Casimir bounds for spins 1/2 on a square prism

All 8 sites have spin s = 1/2. H = Σ J Sᵢ·Sⱼ over 12 bonds:
J = 2 on 1–5, 2–6, 3–7, 4–8
J = 1 on 1–2, 1–4, 2–3, 3–4, 5–6, 5–8, 6–7, 7–8
Bound E₀, the lowest of its 256 energies, by splitting H into solvable pieces.

Bounds are rounded outwards (lower ones down, upper ones up). Gaps, the slack and its shares come from the printed numbers.

If H is a sum of pieces, E₀ is at least the sum of their lowest eigenvalues. S(A) sums the spins on the sites A, so S(A)² = Σ s(s+1) + 2Σ Sᵢ·Sⱼ. Two such spins of sizes a and b, coupled to c (written a ⊗ b → c), have S(A)·S(B) = [c(c+1) − a(a+1) − b(b+1)]/2. Images are under the 16 symmetries generated by (2 4)(6 8), (1 2)(3 4)(5 6)(7 8) and (1 5)(2 6)(3 7)(4 8).

Minimizing each bond, E₀ ≥ −8×(1/2)×(1/2 + 1) − 4×2×(1/2)×(1/2 + 1) = −12. That would need S₁·S(2,4,5) = −3×0.75 = −2.25, below its minimum −1.25.

A star is a site with some of its neighbours. A linear program shares the couplings among stars:
  0.5 S₁·S(2,5) ≥ −0.5×(1/2)×(1 + 1) = −0.5 [16 images]
Pairs in several pieces get their full J: 2×0.5 = 1 on 1–2; 4×0.5 = 2 on 1–5 (and pairs equivalent by symmetry). So E₀ ≥ −16×0.5 = −8. Bicliques such as S(1,3)·S(2,4) gain nothing.

Any state's mean energy bounds E₀ from above. A collinear state with 2, 4, 5, 7 down satisfies every bond and gives −4×0.5 − 8×0.25 = −4. In a coupled state Sᵢ acts as gᵢS(A) (projection theorem), with g = 1 at first. Joining A to B adds the energy K times the product S(A)·S(B), where K = Σ J gᵢgⱼ over the bonds between them:
  Align S(2,4,5) to 3/2: g = 1/3.
  Align S(3,6,8) to 3/2: g = 1/3.
  S₁ with S(2,4,5), 1/2 ⊗ 3/2 → 1: product (2 − 0.75 − 3.75)/2 = −1.25, K = 2×1×(1/3) + 2×(1/3) = 4/3, energy −5/3; g scales by (0.75 − 1.25)/2 = −1/4 and 5/4.
  S(1,2,4,5) with S₇, 1 ⊗ 1/2 → 3/2: product (3.75 − 2 − 0.75)/2 = 0.5, K = 0, energy 0; g scales by (2 + 0.5)/3.75 = 2/3 and 1/3.
  S(1,2,4,5,7) with S(3,6,8), 3/2 ⊗ 3/2 → 0: product (0 − 3.75 − 3.75)/2 = −3.75, K = 4×1×(5/18)×(1/3) + 2×2×(5/18)×(1/3) + 2×(1/3)×(1/3) + 2×1×(1/3)×(1/3) = 32/27, energy −40/9.
So E₀ ≤ −5/3 − 40/9 = −55/9, with S = 0.

method | certified E₀ | relative gap to −6.9343
12 bonds | ≥ −12.0000 | 73%
+ 32 stars | ≥ −8.0000 | 15%
+ 6 bicliques | ≥ −8.0000 | 15%
+ mixtures of S(A)², S(B)², S(A)·S(B) (<0.1 s) | ≥ −8.0000 | 15%
SDP, ⟨O†O⟩ ≥ 0 for O linear in the spins (5 moments, <0.1 s) | ≥ −12.0001 | 73%
SDP, O quadratic (31 moments, <0.1 s) | ≥ −6.9425 | 0.12%
collinear | ≤ −4.0000 | 42%
coupled | ≤ −6.1111 | 12%
diagonalization (blocks ≤ 28, <0.1 s) | −6.9344 to −6.9343 | 0

Uncertified ⟨Sᵢ·Sⱼ⟩, averaged over images, in the ground state (coupled state in brackets): −0.246 (−0.382) on 1–2, −0.620 (−0.382) on 1–5. The last split's slack, −6.9343 + 8 = 1.0657, divides among its pieces by how far their means in that state (from unrounded correlations) exceed their minima:
piece | mean | minimum | share with images
0.5 S₁·S(2,5) | −0.4334 | −0.5 | 100%

Diagonalization finds S = 0 for the ground state. It puts other total spins, led by 1, above −5.5616, so at least 1.3727 higher.